# A lower bound that keeps the on-site repulsion, by freezing one spin at a time: the π electrons of the molecule C=[Si]1C=NC1 with its C3–H8 bond stretched to 1.25 Å

The molecule C₃H₅NSi (SMILES C=[Si]1C=NC1, with its heavy atoms numbered from the left), with its C3–H8 bond stretched from 1.08 to 1.25 Å. Bond lengths in Å: C1–Si 1.75; C3–N 1.28. We keep 4 electrons in 4 atom-centred combinations of RHF/6-31G orbitals, and freeze the other 40. They are 1 = p(C1), 2 = p(Si), 3 = p(C3), 4 = p(N). Only the Coulomb integrals (pp|qq) are kept, and the mean field of the others is included in h.

H = Σ h_pq E_pq + ½ Σ (pq|rs) (E_pq E_rs − δ_qr E_ps), where E_pq = a†_p↑ a_q↑ + a†_p↓ a_q↓. It is defined by these rounded integrals, in units of 10 millihartree, with h_pq = h_qp and (pq|rs) = (qp|rs) = (rs|pq). Any others are zero.
h11 = −96, h22 = −93, h33 = −111, h44 = −116, h12 = −10, h13 = 2, h23 = −8, h34 = −17
(11|11) = 58, (11|22) = 26, (11|33) = 15, (11|44) = 12, (22|22) = 38, (22|33) = 23, (22|44) = 19, (33|33) = 61, (33|44) = 35, (44|44) = 73

Proved bounds are rounded outwards, gaps and percentages come from the printed bounds, and a number after “at most” is rounded up. Means, estimates and other approximate numbers below are rounded one at a time, so a list of them can miss its exact total in the last digit, and one that shows as zero may just be small.

The aim is to bound the lowest energy E of 4 electrons from below, by an argument whose matrices have only one row for each orbital. Write n1 = E_11, T12 = E_12 + E_21 and so on, and |A|² = A†A.

## A trial state

For an upper bound use a Gutzwiller state ψ. Start from the determinant with these molecular orbitals, given as unnormalized combinations of orbitals 1 to 4:
two electrons in each of (−1, 2, 13, 20) and (20, 10, 1, −1)
Expand it in occupations of the original orbitals, and multiply each term by g_p for every doubly occupied p, with g = (0.35, 1, 0.9, 0.45).
Summing exactly over its 36 determinants gives, for the occupations and the main hops,
⟨n1⟩ ≈ 1.09, ⟨n2⟩ ≈ 0.92, ⟨n3⟩ ≈ 0.94, ⟨n4⟩ ≈ 1.05, ⟨T12⟩ ≈ 1.72, ⟨T23⟩ ≈ 0.35, ⟨T34⟩ ≈ 1.78
The one-electron part of H has the mean −466.76 and the repulsion 145.24, both rounded up, so E ≤ −321.52.

## Dropping the fluctuations

Measure the charges from round values near their means, δn = n − (1.1, 0.9, 0.9, 1.1), and let W = ½ Σ (pp|qq) δn_p δn_q, summed over all p and q. Then
H − W = −246.55 − 11.1 n1 − 7.6 n2 − 10.9 n3 − 10.4 n4 − 10 T12 + 2 T13 − 8 T23 − 17 T34
Call the matrix of this one-electron operator F. Its eigenvalues, rounded down and checked exactly, are −29.33, −19.04, −1.51 and 9.86. The Coulomb matrix (pp|qq) is positive definite, so dropping W and filling the lowest levels gives Onsager's bound, E ≥ −246.55 − 2·29.33 − 2·19.04 = −343.29.

That is about 21.77 below the upper bound, and ⟨W⟩ in ψ accounts for 15.68 of it, because hopping keeps the charges fluctuating:
⟨δn1²⟩ ≈ 0.26, ⟨δn2²⟩ ≈ 0.28, ⟨δn3²⟩ ≈ 0.30, ⟨δn4²⟩ ≈ 0.29

## How much on-site repulsion can be kept

The next argument can handle on-site terms ½ u_p δn_p², so take as much of them out of W as leaves the rest a sum of squares. Then Σ u_p c_p² can't exceed Σ (pp|qq) c_p c_q for any charges c that add up to zero. The tightest limits from moving one charge between two orbitals, along with the tightest for each orbital, are
u1 + u2 ≤ 44, u2 + u3 ≤ 53, u3 + u4 ≤ 64
W is smallest on a pattern of charges near c = (−1, 2, −1, 0), which gives the limit u1 + 4 u2 + u3 ≤ 105.
Each unit of u_p gains about ½ ⟨δn_p²⟩, and the estimates here use unrounded values. Equal values can go up to about 17.2, for an estimated gain of 9.8. By this estimate, it is better to spend where the fluctuation is largest for its coefficient in these limits. Within the limits from every possible c, we maximize a weighted sum of the √(u_p + ū), where ū is the limit for equal values. We try weighting by the fluctuations, and then by how fast each u_p raises the next argument's bound, and keep the u with the higher bound. Tuning numerically gives
u = (30, 11, 18, 44), with an estimated gain of 14.6.
With these values, the rest of W is smallest on a pattern of charges near c = (−2, 3, 0, −1), which gives the limit 4 u1 + 9 u2 + u4 ≤ 269.
The δn add up to zero, so eliminate δn4 from W′ = W − ½ Σ u_p δn_p² and complete the square in each of the others in turn. The weights are about 17, 0.27 and 0.83, all positive, so W′ ≥ 0, and dropping it leaves a Hubbard model.

## Freezing one spin at a time

Let z_p = n_p − 1 and s_pσ = 2 a†_pσ a_pσ − 1, which is ±1. Then ½ u_p z_p² = Δ_p (1 + s_p↑ s_p↓), with Δ = u/4. Following Langer and Mattis, give half of this interaction to each spin. The up electrons then move in a potential ±Δ_p that the down electrons set:
K↑ = Σ M_pq (a†_p↑ a_q↑ − ½ δ_pq), with M_pq = f_pq + δ_pq Δ_p s_p↓,
and likewise for K↓. Off the diagonal, f = F. On it, f_pp = F_pp − u_p z̄_p − μ − v_p, where z̄ = z − δn is roughly the mean of z, and μ is a chemical potential, which is tuned, and usually puts zero between the filled and empty eigenvalues of f, or near a half-filled one. The terms v_p z_p are held back to cancel ones that the squares will produce, so v is adjusted to match those, both before and after the squares are rounded. Take
Δ = (7.5, 2.75, 4.5, 11)
z̄ = (0.1, −0.1, −0.1, 0.1)
μ = −11
v = (−1.6, 0.6, 0.4, −0.8)
Then f has the diagonal (−1.5, 3.9, 1.5, −3). The constant gains tr F + Σ Δ + ½ Σ u z̄² + μ Σ z, and becomes −246.55 − 40 + 25.75 + 0.515 = −260.285. So
H ≥ K↑ + K↓ − 260.285 − 1.6 z1 + 0.6 z2 + 0.4 z3 − 0.8 z4

For two vectors χ and φ, let C = Σ χ_p a_p↑ and B = Σ (Mφ)_p a_p↑. The s_p↓ commute with every a_q↑, so B†B + BB† is just |Mφ|², and the terms with six fermion operators cancel between these two squares:
|wC + B|² + |wC† − B†|² = w² |χ|² + |Mφ|² + w ([C†, B] + [B†, C])
If the χ and φ run over dual bases, the commutators add up to 4K↑. Since s² = 1, |Mφ|² = φ·Qφ + 2 Σ Δ_p φ_p (fφ)_p s_p↓, where Q = f² + Δ². So, dividing by 4w and adding the two spins,
K↑ + K↓ ≥ −Σ (w |χ|² + φ·Qφ/w)/2 − Σ r_p z_p, with r_p = Δ_p Σ φ_p (fφ)_p/w,
where the unlabelled sums run over the basis, and each member has its own w > 0. Call the first sum the cost. The lower triangle of Q, rounded, is
1: 163
2: −40, 187
3: 80, −63, 380
4: −34, 136, 26, 419

## Choosing the basis

The simplest choice makes χ = φ each orbital in turn, with w = √Q_pp. The cost is then about 12.7 + 13.7 + 19.5 + 20.5 = 66.4, which would give about −326.7 if the terms in z still cancelled. That wastes the off-diagonal part of Q. Replacing the basis vector φ⁽ᵏ⁾ by φ⁽ᵏ⁾ − x φ⁽ʲ⁾, and χ⁽ʲ⁾ by χ⁽ʲ⁾ + x χ⁽ᵏ⁾, keeps the bases dual. To second order it is best at x = Q_jk/(w_j (w_j + w_k)), where it gains Q_jk²/(2 w_j w_k (w_j + w_k)). These are the pairs with a Q_jk that is not rounded to zero, or the twelve largest if there are more, worked out from the unrounded Q.

| j, k | x | estimated gain |
| --- | --- | --- |
| 1, 2 | −0.12 | 0.17 |
| 1, 3 | 0.19 | 0.40 |
| 1, 4 | −0.08 | 0.07 |
| 2, 3 | −0.14 | 0.23 |
| 2, 4 | 0.29 | 0.97 |
| 3, 4 | 0.03 | 0.02 |

No basis can bring the cost below the trace of √Q, which is about 64.4. That is reached when Σ w χχᵀ = √Q, so take the χ from completing squares in √Q, which to first order gives the x above. We choose the basis before the last adjustment of v, and so with a Q slightly different from the one shown. The dual vectors φ form a triangular matrix. Round it to one decimal, move entries below its diagonal by 0.1 where that lowers the cost, and drop those that gain almost nothing. The χ are then the exact duals of the φ, and are shown rounded. Each w is near √(φ·Qφ/|χ|²), and each cost (w |χ|² + φ·Qφ/w)/2 is rounded up.

| φ | χ | φ·Qφ | w | cost |
| --- | --- | --- | --- | --- |
| (1, 0, 0, 0) | (1, −0.1, 0.21, −0.11) | 162.5 | 12 | 13.17 |
| (0.1, 1, 0, 0) | (0, 1, −0.1, 0.29) | 180.4 | 13 | 14.06 |
| (−0.2, 0.1, 1, 0) | (0, 0, 1, 0.1) | 344.8 | 18 | 18.67 |
| (0.1, −0.3, −0.1, 1) | (0, 0, 0, 1) | 345 | 19 | 18.58 |

They give r ≈ (−1.527, 0.587, 0.420, −0.753). Since |z_p| ≤ 1, what is left of Σ (v_p − r_p) z_p is at least −0.16. Hence
E ≥ −260.285 − 13.17 − 14.06 − 18.67 − 18.58 − 0.16 = −324.925
which closes 84% of the gap between Onsager's bound and the upper bound.

## Where the slack is

The lower bound is at most 3.41 below the upper bound. Evaluating each nonnegative part in ψ shows where that slack lies.

| part | slack |
| --- | --- |
| W′, the repulsion that was dropped | 1.07 |
| the squares of the first row | 0.21 |
| the squares of the second row | 0.89 |
| the squares of the third row | 0.59 |
| the squares of the fourth row | 0.46 |
| rounding, and the leftover terms in z | 0.17 |
| rounding of the total and of the rows above | 0.02 |

## Result

So, rounding outwards, −324.93 ≤ E ≤ −321.52 is proved for this Hamiltonian. The window is 3.41 wide (about 34 millihartree). Diagonalizing in floating point gives E ≈ −321.61, which isn't part of the proof.